The spin of five strongly repelling electrons on a seven-site cluster with 10 bonds

The seven sites have one orbital each, and the 10 bonds are 1–2–3–4–5–6, 1–4, 1–6, 2–5, 3–7 and 5–7. The Hamiltonian is H = −t Σ hᵢⱼ + U Σ nᵢ↑nᵢ↓, where hᵢⱼ = Σσ (c†ᵢσ cⱼσ + h.c.) hops along a bond. Here t = 1, so energies are in units of t.

This finite Hubbard model holds five electrons, and E(S) is its lowest energy with total spin S. Which spin does the ground state have at large U, and from which U on can that be proved?

Each U that suffices for the proof is rounded up, as are bounds marked ≤. Ratios come from the printed numbers.

The one-electron levels are ±2.96176, ±1, ±0.47749 and 0. The fully polarized state fills the lowest five, for an energy of −3.9618 at any U. Let T be the hopping, P project on states with no doubly occupied site, and Q = 1 − P. At U = ∞ only PTP is left.

S | multiplets in P | in Q | lowest of T | lowest of PTP
1/2 | 105 | 385 | −8.4010 | −4.20087
3/2 | 84 | 140 | −7.4010 | −4.18785
5/2 | 21 | 0 | −3.9618 | −3.96176

The doublet wins at U = ∞, and since that state feels no repulsion, its energy E* ≈ −4.20087 is an upper bound at every U. For another spin, let γ be the height of PTP above E*, and κ the depth of T below E*, so that Q(H − E*)Q ≥ U − κ. With B = QTP, the Schur complement shows that this spin lies above E* once U > κ + ‖B(PTP − E*)⁻¹B†‖, and more crudely once U > κ + ‖B‖²/γ. For S = 3/2 the crude value is about 3.2001 + 15.89/0.01302. Keeping all of QHQ gives the exact U at which the spin passes E*. Each value is rounded up and verified (0.08 s in all), and covers every larger U. S = 5/2 has no states in Q, and stays above E*.

S | κ | γ | ‖B‖² | U that suffices: crude | with the resolvent | with all of QHQ
3/2 | 3.2001 | 0.01302 | 15.89 | 1224 | 598 | 593

So the ground state is a doublet for every U ≥ 593. The crude test asks for 2.1 times that, and the resolvent for 1.01 times. The doublet's own energy is lower at finite U, and an upper bound found at one U holds for all smaller U. Using it in place of E* extends the proof a step at a time.

from U | E(1/2) ≤ | first other spin to reach it | proved down to U
593 | −4.2142 | 3/2 | 294
294 | −4.2278 | 3/2 | 194
194 | −4.2417 | 3/2 | 144
144 | −4.2560 | 3/2 | 114
114 | −4.2705 | 3/2 | 93.7
93.7 | −4.2857 | 3/2 | 79.2
79.2 | −4.3013 | 3/2 | 68.3
68.3 | −4.3174 | 3/2 | 59.9

Together these prove S = 1/2 for all U ≥ 59.9, where we stop. Uncertified values of E(S) − E*, for the spins that depend on U, are:

U | S = 1/2 | S = 3/2
10 | −0.861 | −0.747
20 | −0.429 | −0.375
50 | −0.160 | −0.142
100 | −0.079 | −0.064
200 | −0.040 | −0.026
500 | −0.016 | −0.002
1000 | −0.008 | 0.005

Other electron numbers N < 7 go the same way.

N | E* | other S | κ | γ | ‖B‖² | U with the resolvent | with all of QHQ
2 | −4.9576 (S = 0) | 1 | −0.9958 | 0.9958 | 0.00 | 0 | 0
3 | −5.3517 (S = 1/2) | 3/2 | −0.9125 | 0.9125 | 0.00 | 0 | 0
4 | −5.1318 (S = 1) | 0 | 2.7917 | 0.1328 | 18.46 | 75.1 | 69.5
4 | the same | 2 | −0.6926 | 0.6926 | 0.00 | 0 | 0
6 | −2.9618 (S = 3) | 0 | 5.9167 | 0.4153 | 24.13 | 35.5 | 28.7
6 | the same | 1 | 5.4392 | 0.1982 | 21.09 | 41.3 | 35
6 | the same | 2 | 3.9617 | 0.0809 | 14.11 | 47.5 | 42.7